Seven quantum particles joined as a network of 9 bonds: bounds from springs

Seven distinguishable particles of mass 1 move in the three-dimensional continuum at zero total momentum. They are bonded along 12, 13, 15, 16, 23, 24, 27, 47, 67, and H = Σpᵢ²/2mᵢ + Σ_bonds v(r), with ħ = 1. Bound the ground-state energy E for v = −1/r and v = r.

Bounds are rounded outwards (lower ones down, upper ones up), and the constants in their formulas in the safe direction. Percentages come from the printed numbers.

If the kinetic energy is at least Σap², with each p conjugate to its bond, then E is at least the sum of the lowest levels e(a) of ap² + v. The naive split divides each particle's 1/2m equally among its bonds. Any springs kr²/2 on the bonds give a split that wastes nothing: if their ground state has ⟨r²⟩ = (3/2)D on a bond, then a = kD²/2 and p = Σₗ⟨rₗ·r⟩pₗ/⟨r²⟩ (optimized Hall–Post). In the tables D, a and e are rounded down in turn, and sums count each bond of a row. For k = 1 the normal modes' z = ω² solve (z² − 6z + 7)(z⁴ − 12z³ + 47z² − 68z + 30) = 0, and are 0.7961, 1.586, 1.749, 3.829, 4.414, 5.625, so Σω = ΣD ≈ 9.904.
bonds | naive a | D | a
12 | 1/8 + 1/8 = 1/4 | 0.972736 | 0.473107
13 | 1/8 + 1/4 = 3/8 | 1.083254 | 0.586719
15 | 1/8 + 1/2 = 5/8 | 1.303624 | 0.849717
16 | 1/8 + 1/4 = 3/8 | 1.123070 | 0.630643
23 | 1/8 + 1/4 = 3/8 | 1.083254 | 0.586719
24 | 1/8 + 1/4 = 3/8 | 1.082074 | 0.585442
27 | 1/8 + 1/6 = 7/24 | 1.000277 | 0.500277
47 | 1/4 + 1/6 = 5/12 | 1.107253 | 0.613004
67 | 1/4 + 1/6 = 5/12 | 1.148249 | 0.659237

For v = −1/r, scaling gives e(a) = −0.25/a. The best springs obey k ∝ 1/D^(3/2), solved by iteration (0.06 s) and rounded.
bond | naive e | e at k = 1 | tuned k | D | a | e
12 | −1.0000 | −0.5285 | 1 | 1.0401 | 0.5409 | −0.4622
13 | −0.6667 | −0.4261 | 0.8 | 1.2066 | 0.5823 | −0.4294
15 | −0.4000 | −0.2943 | 0.32 | 2.2197 | 0.7883 | −0.3172
16 | −0.6667 | −0.3965 | 0.69 | 1.3358 | 0.6156 | −0.4062
23 | −0.6667 | −0.4261 | 0.83 | 1.1802 | 0.5780 | −0.4326
24 | −0.6667 | −0.4271 | 0.81 | 1.1956 | 0.5789 | −0.4319
27 | −0.8572 | −0.4998 | 0.96 | 1.0720 | 0.5516 | −0.4533
47 | −0.6000 | −0.4079 | 0.76 | 1.2469 | 0.5908 | −0.4232
67 | −0.6000 | −0.3793 | 0.66 | 1.3689 | 0.6183 | −0.4044
Summing over bonds gives E ≥ −6.1240 (naive), −3.7856 (k = 1) and −3.7604 (tuned k). Parabolas α + 0.0692 kr²/2 that touch v lie above it, so envelope theory gives Σα + (3/2)Σω ≤ −5.0113 + 12.6990 × √0.0692, and E ≤ −1.6707. A Gaussian with variances sD has ⟨H⟩ ≤ 3.1748/s − 6.3657/√s, so E ≤ −3.1909 at s = 0.995. Write it as exp(−ρ²/4s). Any function of this hyperradius ρ sees at most −0.70552∇² − 25.863/ρ in 18 dimensions, the operator that reproduces those terms, so E ≤ −3.2805.
Thus −3.7604 ≤ E ≤ −3.2805. Relative to the best upper bound, the three splits fall short by 87%, 15% and 15%, and the envelope misses by 49%. Tuning the springs closes 5% of the gap left at k = 1.

For v = r, scaling gives e(a) ≥ 2.3381 a^(1/3). The best springs obey k ∝ 1/√D, solved by iteration (0.05 s) and rounded.
bond | naive e | e at k = 1 | tuned k | D | a | e
12 | 1.472 | 1.82186 | 1 | 0.990068 | 0.490117 | 1.84344
13 | 1.686 | 1.95737 | 0.94 | 1.115787 | 0.585140 | 1.95561
15 | 1.999 | 2.21456 | 0.83 | 1.423458 | 0.840886 | 2.20686
16 | 1.686 | 2.00504 | 0.92 | 1.168039 | 0.627584 | 2.00179
23 | 1.686 | 1.95737 | 0.94 | 1.112863 | 0.582078 | 1.95219
24 | 1.686 | 1.95594 | 0.94 | 1.113669 | 0.582921 | 1.95313
27 | 1.550 | 1.85609 | 0.98 | 1.021439 | 0.511235 | 1.86954
47 | 1.746 | 1.98617 | 0.93 | 1.143768 | 0.608315 | 1.98109
67 | 1.746 | 2.03490 | 0.91 | 1.196294 | 0.651159 | 2.02655
Summing over bonds gives E ≥ 15.257 (naive), 17.78930 (k = 1) and 17.79020 (tuned k). Parabolas α + 0.77 kr²/2 that touch v lie above it, so envelope theory gives Σα + (3/2)Σω ≤ 6.285 + 14.312 × √0.77, and E ≤ 18.844. A Gaussian with variances sD has ⟨H⟩ ≤ 3.57798/s + 15.3343 √s, so E ≤ 17.842 at s = 0.602. Functions of its hyperradius see at most −0.795107∇² + 3.66486 ρ in 18 dimensions, so E ≤ 17.831.
Thus 17.79020 ≤ E ≤ 17.831. Relative to the best upper bound, the three splits fall short by 14%, 0.23% and 0.23%, and the envelope misses by 5.7%. Tuning the springs closes 2% of the gap left at k = 1.